A particle in a wavy disc with the harmonics 3 and 5

A hard wall follows (0.6ρ cos t, ρ sin t), with ρ = 1 + 0.15 cos 3t + 0.05 cos 5t. Bound the lowest eigenvalue λ of the continuum −∇² inside.

Bounds, including those on the sums u and v, are rounded outwards (lower ones down, upper ones up). Percentages come from the printed bounds.

The area is 0.6075π, so Faber–Krahn gives λ ≥ 9.519. In polar coordinates, these two sums solve −∇²ψ = k²ψ exactly, for k = 3.26 and 3.51:

u = J₀(3.26r) + 0.25 J₁(3.26r) cos θ − 0.65 J₂(3.26r) cos 2θ + 0.95 J₃(3.26r) cos 3θ + 0.2 J₄(3.26r) cos 4θ + 2.2 J₅(3.26r) cos 5θ
v = J₀(3.51r) + 0.26 J₁(3.51r) cos θ − 0.69 J₂(3.51r) cos 2θ + 0.82 J₃(3.51r) cos 3θ + 0.31 J₄(3.51r) cos 4θ + 1.7 J₅(3.51r) cos 5θ

Along the part of the wall that symmetry doesn't repeat, with each term rounded to three decimals and left out if that gives zero:

t | r, θ | u on the wall | v on the wall
0° | 0.720, 0.0° | 0.030 + 0.133 − 0.274 + 0.179 + 0.012 + 0.032 = 0.112 | −0.062 + 0.127 − 0.310 + 0.182 + 0.024 + 0.035 = −0.004
15° | 0.710, 24.1° | 0.047 + 0.123 − 0.181 + 0.053 − 0.001 − 0.015 = 0.026 | −0.045 + 0.118 − 0.205 + 0.054 − 0.002 − 0.017 = −0.097
30° | 0.690, 43.9° | 0.083 + 0.099 − 0.010 − 0.108 − 0.010 − 0.021 = 0.033 | −0.009 + 0.097 − 0.012 − 0.110 − 0.020 − 0.022 = −0.076
45° | 0.708, 59.0° | 0.051 + 0.069 + 0.127 − 0.172 − 0.006 + 0.013 = 0.082 | −0.041 + 0.067 + 0.144 − 0.175 − 0.012 + 0.014 = −0.003
60° | 0.802, 70.9° | −0.104 + 0.038 + 0.235 − 0.190 + 0.004 + 0.052 = 0.035 | −0.191 + 0.034 + 0.260 − 0.190 + 0.008 + 0.056 = −0.023
75° | 0.922, 80.9° | −0.262 + 0.013 + 0.300 − 0.136 + 0.021 + 0.068 = 0.004 | −0.329 + 0.010 + 0.316 − 0.132 + 0.041 + 0.072 = −0.022
90° | 1.000, 90.0° | −0.335 + 0.312 + 0.034 = 0.011 | −0.381 + 0.316 + 0.064 = −0.001
105° | 1.035, 99.1° | −0.359 − 0.008 + 0.291 + 0.162 + 0.030 − 0.110 = 0.006 | −0.395 − 0.003 + 0.288 + 0.152 + 0.056 − 0.113 = −0.015
120° | 1.031, 109.1° | −0.357 − 0.016 + 0.242 + 0.294 + 0.009 − 0.150 = 0.022 | −0.394 − 0.007 + 0.240 + 0.277 + 0.016 − 0.155 = −0.023
135° | 0.941, 121.0° | −0.282 − 0.040 + 0.149 + 0.305 − 0.016 − 0.044 = 0.072 | −0.345 − 0.029 + 0.155 + 0.294 − 0.030 − 0.046 = −0.001
150° | 0.752, 136.1° | −0.025 − 0.092 − 0.011 + 0.131 − 0.014 + 0.030 = 0.019 | −0.116 − 0.086 − 0.012 + 0.132 − 0.027 + 0.033 = −0.076
165° | 0.559, 155.9° | 0.327 − 0.133 − 0.135 − 0.030 − 0.001 + 0.005 = 0.033 | 0.245 − 0.137 − 0.159 − 0.031 − 0.001 + 0.006 = −0.077
180° | 0.480, 180.0° | 0.475 − 0.142 − 0.161 − 0.065 + 0.003 − 0.005 = 0.105 | 0.407 − 0.150 − 0.192 − 0.068 + 0.006 − 0.005 = −0.002

A fine grid with a bound on the second derivative proves u ≥ 0.0028 and v ≤ −0.0010 on the whole wall. As v(0) = 1, a nodal domain of v lies inside, so λ ≤ 3.51² = 12.3201. If u were negative somewhere inside, that nodal domain would have the level 3.26², and so by Faber–Krahn an area of at least 0.5441π. For r ≤ 0.3, |Jₘ(x)| ≤ (x/2)ᵐ/m! gives u ≥ J₀(0.978) − 0.220 > 0. The remaining area 0.5175π is too small. So u is positive, and by Barta λ ≥ 3.26² = 10.6276. Linear programs for the coefficients, which must leave a margin for the gaps in the grid, give:

highest order | lower | upper | gap/upper | time
0 | 5.34 | none found | – | 0.2 s
1 | 5.7 | 15.7 | 64% | 0.3 s
2 | 8.1 | 15.1 | 46% | 0.3 s
4 | 10.4 | 12.7 | 18% | 0.5 s
7 | 10.8 | 12.1 | 11% | 0.8 s
11 | 11.28 | 11.65 | 3.2% | 1.1 s
17 | 11.36 | 11.56 | 1.7% | 1.7 s

The best lower bound, 11.36, beats Faber–Krahn by 19%.